9 repelling beads joined by 13 springs

Classical beads a to i move in three dimensions. Each of the springs ab, ac, bc, bf, bi, cd, ch, de, df, di, ef, fg, gh has the energy r²/2, and each of the 36 pairs of beads adds 1/r, r being their distance. Springs can cross. Enclose the lowest energy E₀.

Bounds are rounded outwards (lower ones down, upper ones up), the best c down, and energies in other dimensions up. Gaps come from the printed bounds.

For any w > 0, 1/r ≥ m(w) − wr²/2 with m = (3/2)w^(1/3), and equality at w = 1/r³. Giving each pair a weight w leaves Σ m(w) plus a quadratic form in the positions, with the matrix Ω = L − L(w), where L is the springs' graph Laplacian and L(w) that of the weights. So Ω ⪰ 0 proves E₀ ≥ Σ m(w).

Equal weights. The degrees are 2, 4, 4, 4, 2, 4, 2, 2, 2, and det(λ − L) = λ(λ − 1)(λ − 5)(λ³ − 8λ² + 19λ − 13)(λ³ − 12λ² + 43λ − 45). Its lowest nonzero root, 1, must cover the eigenvalue 9w of L(w), so w = 0.1111 (rounded down) and E₀ ≥ 25.95.

Paths. There are 13, 18, 5 pairs at graph distances D = 1, 2, 3. Try w = c/D³. By Cauchy–Schwarz a pair's r² is at most D times the sum of r² along a shortest path, so it loads each spring there by c/D², shared equally among such paths. The loads, divided by c, are
bf cd: 1 + (13/3)/4 + (3/2)/9 = 2.25
ch fg: 1 + 4/4 + 2/9 = 2.2222
bi di: 1 + (7/3)/4 + 1/9 = 1.6944
bc df: 1 + (7/3)/4 + (1/2)/9 = 1.6389
ab ac de ef gh: 1 + 2/4 + 1/9 = 1.6111
Loads up to 1 keep Ω ⪰ 0, so c ≈ 0.4444. The unrounded c gives m ≈ 1.1447, 0.5724, 0.3816 and E₀ ≥ 27.09. Testing Ω directly allows c = 0.5788, for 29.58.

Free weights. E is convex in the Gram matrix of the beads, so its minimum in 8 dimensions is easy to find, and its unrounded distances give the best w, here rounded down.
pairs | D | r | w | m
ab de | 1 | 1.176 | 0.615 | 1.2756
ac ef | 1 | 1.173 | 0.619 | 1.2784
bc df | 1 | 1.065 | 0.827 | 1.4080
bf cd | 1 | 1.538 | 0.274 | 0.9743
bi di | 1 | 1.219 | 0.552 | 1.2305
ch fg | 1 | 1.387 | 0.374 | 1.0807
gh | 1 | 1.170 | 0.624 | 1.2818
ad be | 2 | 2.309 | 0.0811 | 0.6493
af ce | 2 | 2.506 | 0.0635 | 0.5984
ah eg | 2 | 2.285 | 0.0838 | 0.6564
ai ei | 2 | 2.111 | 0.106 | 0.7099
bd | 2 | 1.332 | 0.422 | 1.1251
bg dh | 2 | 2.428 | 0.0699 | 0.6179
bh dg | 2 | 2.261 | 0.0865 | 0.6634
cf | 2 | 1.624 | 0.233 | 0.9230
cg fh | 2 | 1.954 | 0.134 | 0.7676
ci fi | 2 | 1.998 | 0.125 | 0.7500
ae | 3 | 3.379 | 0.0259 | 0.4438
ag eh | 3 | 2.933 | 0.0396 | 0.5113
gi hi | 3 | 3.245 | 0.0292 | 0.4619
Ω has the diagonal 0.366, 1.073, 1.351, 1.073, 0.366, 1.351, 0.559, 0.559, 0.376, and exact elimination finds only the positive pivots 0.366, 0.668, 0.461, 0.577, 0.009, 0.279, 0.004, 0.001. So E₀ ≥ 31.040. Weights of 14 digits (<0.01 s) give 31.054846, and with the best of 150 descents in 3D,
31.054846 ≤ E₀ ≤ 31.054847.

Relative to the upper bound, the gap is 16% with equal weights, 13% with paths, 4.7% with the best c and under 0.0001% with free weights. The relaxed optimum spans 3 dimensions (numerically), with Σx² = 8.62, 7.97, 0.625 along its principal axes. The best energies found in 1D (39.0373) and in 2D (31.1473) obey the same bound.